Ground-state bootstrap of a circuit of four Josephson junctions on three islands

Superconducting islands 1, 2 and 3 and the ground, 0, are joined by the junctions 1–0 (area 2), 1–2 (area 0.75, flux phase π), 1–3 and 2–0. A junction of the default area, 1, has capacitance C and Josephson energy 2, in units of e²/2C. A further capacitance C joins each of 1–2 and 2–3. H = 4nᵀc⁻¹n + V, where c is the capacitance matrix in units of C, nⱼ = −i ∂/∂φⱼ counts Cooper pairs, with no cut-off, and
  V = −4 cos φ₁ − 2 cos φ₂ − 2 cos(φ₁ − φ₃) + 1.5 cos(φ₁ − φ₂).
Bound the ground energy E₀ on both sides.

Bounds, including derived ones, are rounded outwards (lower ones down, upper ones up). Gaps and growth factors come from the printed numbers.

Here c = [4.75, −1.75, −1; −1.75, 3.75, −1; −1, −1, 2], so the charging energy is (52n₁² + 72n₁n₂ + 88n₁n₃ + 68n₂² + 104n₂n₃ + 118n₃²)/35. The ground state is invariant under (φ₁, φ₂, φ₃) → (−φ₁, −φ₂, −φ₃). For an angle θ, write i[H, θ] = 2κm with [θ, m] = i, and V′ = i[m, V]. The stationarity of m sin tθ is the recursion 2κt⟨m cos tθ m⟩ = ⟨V′ sin tθ⟩ − ½κt³⟨cos tθ⟩. For instance, at t = 1:
  θ = φ₁: κ = 52/35, m = (13n₁ + 9n₂ + 11n₃)/13, V′ = (52 sin φ₁ + 18 sin φ₂ + 4 sin(φ₁ − φ₃) − 6 sin(φ₁ − φ₂))/13
    ⟨m cos θ m⟩ = (910 − 338⟨cos φ₁⟩ − 105⟨cos φ₂⟩ + 70⟨cos φ₃⟩ − 910⟨cos 2φ₁⟩ − 315⟨cos(φ₁ + φ₂)⟩ + 315⟨cos(φ₁ − φ₂)⟩ − 70⟨cos(2φ₁ − φ₃)⟩ + 105⟨cos(2φ₁ − φ₂)⟩)/1352
  θ = φ₁ − φ₃: κ = 82/35, m = (4n₁ − 8n₂ − 37n₃)/41, V′ = (16 sin φ₁ − 16 sin φ₂ + 82 sin(φ₁ − φ₃) − 18 sin(φ₁ − φ₂))/41
    ⟨m cos θ m⟩ = (1435 + 280⟨cos φ₃⟩ − 1681⟨cos(φ₁ − φ₃)⟩ − 315⟨cos(φ₂ − φ₃)⟩ − 280⟨cos(2φ₁ − φ₃)⟩ + 280⟨cos(φ₁ + φ₂ − φ₃)⟩ − 280⟨cos(φ₁ − φ₂ − φ₃)⟩ − 1435⟨cos(2φ₁ − 2φ₃)⟩ + 315⟨cos(2φ₁ − φ₂ − φ₃)⟩)/6724

For a real periodic F, H is the local energy ε = (H exp F)/exp F plus a positive form in the operators ∂ⱼ − ∂ⱼF. Take
  F = cos φ₁ + 0.4 cos φ₂ + 0.5 cos(φ₁ − φ₃) − 0.3 cos(φ₁ − φ₂)
  ∂₁F = −sin φ₁ − 0.5 sin(φ₁ − φ₃) + 0.3 sin(φ₁ − φ₂)
  ∂₂F = −0.4 sin φ₂ − 0.3 sin(φ₁ − φ₂)
  ∂₃F = 0.5 sin(φ₁ − φ₃)
  ε = (−4385 − 8416 cos φ₁ − 3800 cos φ₂ − 400 cos φ₃ + 2600 cos 2φ₁ + 1440 cos(φ₁ + φ₂) − 2900 cos(φ₁ − φ₃) + 2370 cos(φ₁ − φ₂) + 544 cos 2φ₂ + 360 cos(φ₂ − φ₃) + 400 cos(2φ₁ − φ₃) − 480 cos(2φ₁ − φ₂) − 320 cos(φ₁ + φ₂ − φ₃) + 320 cos(φ₁ − φ₂ − φ₃) − 384 cos(φ₁ − 2φ₂) + 1025 cos(2φ₁ − 2φ₃) − 360 cos(2φ₁ − φ₂ − φ₃) + 216 cos(2φ₁ − 2φ₂))/3500
A sum of squares proves ε ≥ −3.89, so E₀ ≥ −3.89.

At level L, an operator O combines products of up to L of V's exponentials, and of up to L − 1 with one nⱼ. Every state has ⟨O†O⟩ ≥ 0, and the ground state is stationary and has ⟨O†[H, O]⟩ ≥ 0 too. The least and greatest ⟨H⟩ that they allow bound E₀, by exactly checked semidefinite duals. The gap is from the lower bound to the best trial energy, relative to the zero-point energy, E₀ − min V ≈ 3.27.

L | operators | lower, from ⟨O†O⟩ alone | lower | upper | gap | seconds
1 | 12 | −3.77 | −3.59 | none | 0.097 | 0.1
2 | 62 | −3.311 | −3.2771 | −2.11 | 0.0017 | 6

Trial states give E₀ ≤ −2.87 (a product state) and E₀ ≤ −3.2715 (all |nⱼ| ≤ 9). The bootstrap's upper bound can't pass about −3.03, the ground energy with n shifted by (0, 0.5, 0.5), whose commutators are the same. With constraints left out at level 2:

restriction | lower | distance from the best trial energy grows by
no exponential multiplies an nⱼ | −3.341 | ×12
⟨O†[H, O]⟩ ≥ 0 only at level 1, stationarity kept | −3.308 | ×6.5
no product of two exponentials | −3.329 | ×10
no new operator uses φ₁ | −3.318 | ×8.3
no new operator uses φ₂ | −3.292 | ×3.7

The constraints bound other means too. The last two columns are uncertified.

mean of | certified at level 2, with ⟨H⟩ ≤ the trial energy | an optimum of ⟨O†O⟩ ≥ 0 at level 1 | product state
cos φ₁ | [0.740, 0.755] | 0.73 | 0.79
cos(φ₁ − φ₂) | [0.108, 0.186] | 0.066 | 0.29
cos(φ₁ − φ₃) | [0.556, 0.604] | 0.63 | 0.31
cos φ₂ | [0.280, 0.356] | 0.37 | 0.37
n₁² | [0.612, 0.657] | 0.47 | 0.53
n₁n₂ | [0.007, 0.018] | 0.021 | 0 within 10⁻⁴
n₃² | [0.186, 0.229] | 0.17 | 0.086

The mean of 1.5 cos(φ₁ − φ₂) is provably positive, so that term is frustrated. O = −0.4 sin φ₁ + 0.5 sin φ₂ + 0.1 sin(φ₁ − φ₃) − sin(φ₁ − φ₂) has zero mean, ⟨O[H, O]⟩ ≤ 1.38 and ⟨O²⟩ ≥ 1.213, so E₁ − E₀ ≤ 1.138 (diagonalization gives 0.942). With a flux phase of 0 on junction 1–2 instead, level 2 and a trial state put E₀ in [−5.0418, −5.0334], lower by at least 1.75. The harmonic approximation min V + ½Σω, with min V ≈ −6.542 and ω ≈ 0.84, 3.08, 3.78, gives −2.692, which is provably too high.